Entropy of a three-colour plaquette model on the square lattice

Each site of the infinite square lattice has one of the colours a, b, c. Counting the distinct colours in it, each 2×2 block has Boltzmann weight 1 with two colours or three colours; and is otherwise forbidden. Bound κ = lim Z^(1/N), where Z sums these weights on a rectangle of N sites with free boundaries. The entropy per site is ln κ.

Bounds are rounded outwards (lower ones down, upper ones up). Gaps and percentages come from the printed numbers.

Let λₙ and μₙ be the growth factors of Z per row on an open strip and on a cylinder, with rows of n sites. Building Z column by column instead uses a matrix S that is symmetric, because the weights are mirror symmetric. Rayleigh's principle for S, with half of a strip as trial vector, gives κ^(n−m) ≥ λₙ/λₘ for odd m < n, and tr Sⁿ gives κⁿ ≤ μₙ for even n (Calkin–Wilf).

Each growth factor is the top eigenvalue of a transfer matrix T. Rows equivalent under spatial symmetry or any permutation of the states form one class, as do those joined by a slash, which continue alike. Entry (i, j) sums the weights of all rows of class j that can follow one of class i. Rows that are forbidden, or that nothing can follow, are left out.

Strip of 1, on a alone: λ₁ = 3.
Strip of 2, on aa, ab: T = [2 6; 3 6], so λ₂ = 4 + √22 ≈ 8.6904. Closing it changes nothing, so μ₂ = λ₂.
Strip of 3, on aaa, aab, aba/abc: T = [2 8 12; 2 10 12; 3 12 12] has the characteristic factor x³ − 24x² − 32x + 24, so λ₃ ≈ 25.231.
Cylinder of 3, on aaa, aab, abc: T = [2 12 6; 2 16 6; 3 18 6] has the characteristic factor x³ − 24x² − 10x + 24, so μ₃ ≈ 24.370.
Strip of 4, on aaaa, aaab, aaba/aabc, aabb, abab/abac/abca, abba/abbc: T = [2 8 16 2 24 8; 2 8 20 4 24 8; 2 10 20 4 24 12; 1 8 16 3 24 12; 3 12 24 6 24 12; 2 8 24 6 24 8] maps (42, 46, 50, 45, 56, 50) to (3086, 3376, 3668, 3289, 4092, 3666), so 4092/56 ≤ λ₄ ≤ 3086/42. Numerically, λ₄ ≈ 73.241.
Cylinder of 4, on aaaa, aaab, aabb, aabc, abab/abac: T = [2 16 4 16 18; 2 18 8 20 18; 1 16 9 20 18; 2 20 10 22 18; 3 24 12 24 18] maps (29, 34, 33, 37, 41) to (2064, 2412, 2348, 2620, 2925), so 2620/37 ≤ μ₄ ≤ 2925/41. Numerically, μ₄ ≈ 71.047.
Strip of 5, on aaaaa, aaaab, aaaba/aaabc, aaabb, aabaa, aabab/aabac/aabca/aabcb, aabba/aabbc, aabcc, abaab/abaac/abbac/abbca, ababa/ababc/abaca/abacb/abcab/abcba, abbba/abbbc: T = [2 8 16 4 4 32 8 2 32 48 8; 2 8 16 6 4 40 12 4 32 48 8; 2 8 20 8 4 40 16 4 40 48 8; 1 6 16 6 2 32 14 3 40 48 8; 2 8 16 4 4 32 16 2 48 48 12; 2 10 20 8 4 40 20 4 48 48 12; 1 6 16 7 4 40 18 4 40 48 8; 1 8 16 6 2 32 16 3 48 48 12; 2 8 20 10 6 48 20 6 40 48 8; 3 12 24 12 6 48 24 6 48 48 12; 2 8 16 8 6 48 16 6 32 48 8] maps (31, 34, 37, 33, 36, 40, 36, 36, 40, 45, 37) to (6578, 7180, 7858, 7045, 7654, 8538, 7650, 7653, 8532, 9525, 7854), so 7180/34 ≤ λ₅ ≤ 7045/33. Numerically, λ₅ ≈ 212.61.
Cylinder of 6, on aaaaaa, aaaaab, aaaabb, aaaabc, aaabab/aaabac/aaabcb, aaabbb, aaabbc, aabaab/aabaac, aababb/aabacc, aababc/aabacb/aabcbc, aabbcc, aabccb, ababab/ababac/abacbc/abcabc: T = [2 24 12 24 72 6 24 24 36 120 0 6 66; 2 24 16 24 78 8 36 24 60 140 4 10 66; 1 16 16 20 72 8 38 20 66 140 6 11 66; 2 24 20 26 84 10 44 24 72 150 6 12 66; 2 26 24 28 90 12 52 28 84 160 8 14 66; 1 16 16 20 72 9 40 20 66 140 6 12 66; 1 18 19 22 78 10 45 24 75 150 7 13 66; 2 24 20 24 84 10 48 32 84 160 8 14 66; 1 20 22 24 84 11 50 28 87 160 9 14 66; 2 28 28 30 96 14 60 32 96 170 10 16 66; 0 12 18 18 72 9 42 24 81 150 8 12 66; 1 20 22 24 84 12 52 28 84 160 8 15 66; 3 36 36 36 108 18 72 36 108 180 12 18 66] maps (29, 34, 33, 37, 40, 33, 36, 39, 39, 44, 35, 39, 49) to (17188, 20170, 19740, 22026, 24106, 19884, 21599, 23464, 23466, 26186, 21034, 23458, 29229), so 17188/29 ≤ μ₆ ≤ 24106/40. Numerically, μ₆ ≈ 598.40.

Each eigenvalue lies between a Rayleigh quotient and the largest ratio (Tv)ᵢ/vᵢ of a positive vector (Collatz–Wielandt), and what follows uses those enclosures unrounded, or the exact values. The table takes the best m, and gives the least gap so far in ln κ over the entropy, Δ ≈ 1.07 per site.
n | m | κ ≥ | κ ≤ | gap/Δ | time
2 | 1 | 2.8968 | 2.9480 | 1.6% | <0.01 s
3 | 1 | 2.9000 | – | 1.5% | <0.01 s
4 | 3 | 2.90286 | 2.90326 | 0.013% | <0.01 s
5 | 3 | 2.90288 | – | 0.012% | <0.01 s
6 | 5 | 2.9028911 | 2.9028963 | 0.00017% | <0.01 s
7 | 5 | 2.9028912 | – | 0.00016% | <0.01 s
8 | 7 | 2.902891256 | 2.902891340 | 2.7×10⁻⁶% | 0.07 s
9 | 7 | 2.902891256 | – | 2.7×10⁻⁶% | 0.07 s
10 | 9 | 2.9028912563 | 2.9028912580 | 5.5×10⁻⁸% | 0.8 s

Parity matters here: λ₃/λ₂ = 2.90327 exceeds κ and μ₃^(1/3) = 2.8992 is below κ.

Altogether 1.06570722526 ≤ ln κ ≤ 1.06570722585. Averaging each interaction independently, like Pauling, gives κ ≈ 3 × 26/27 = 2.8889, whose logarithm lies 0.45% of Δ below the lower bound.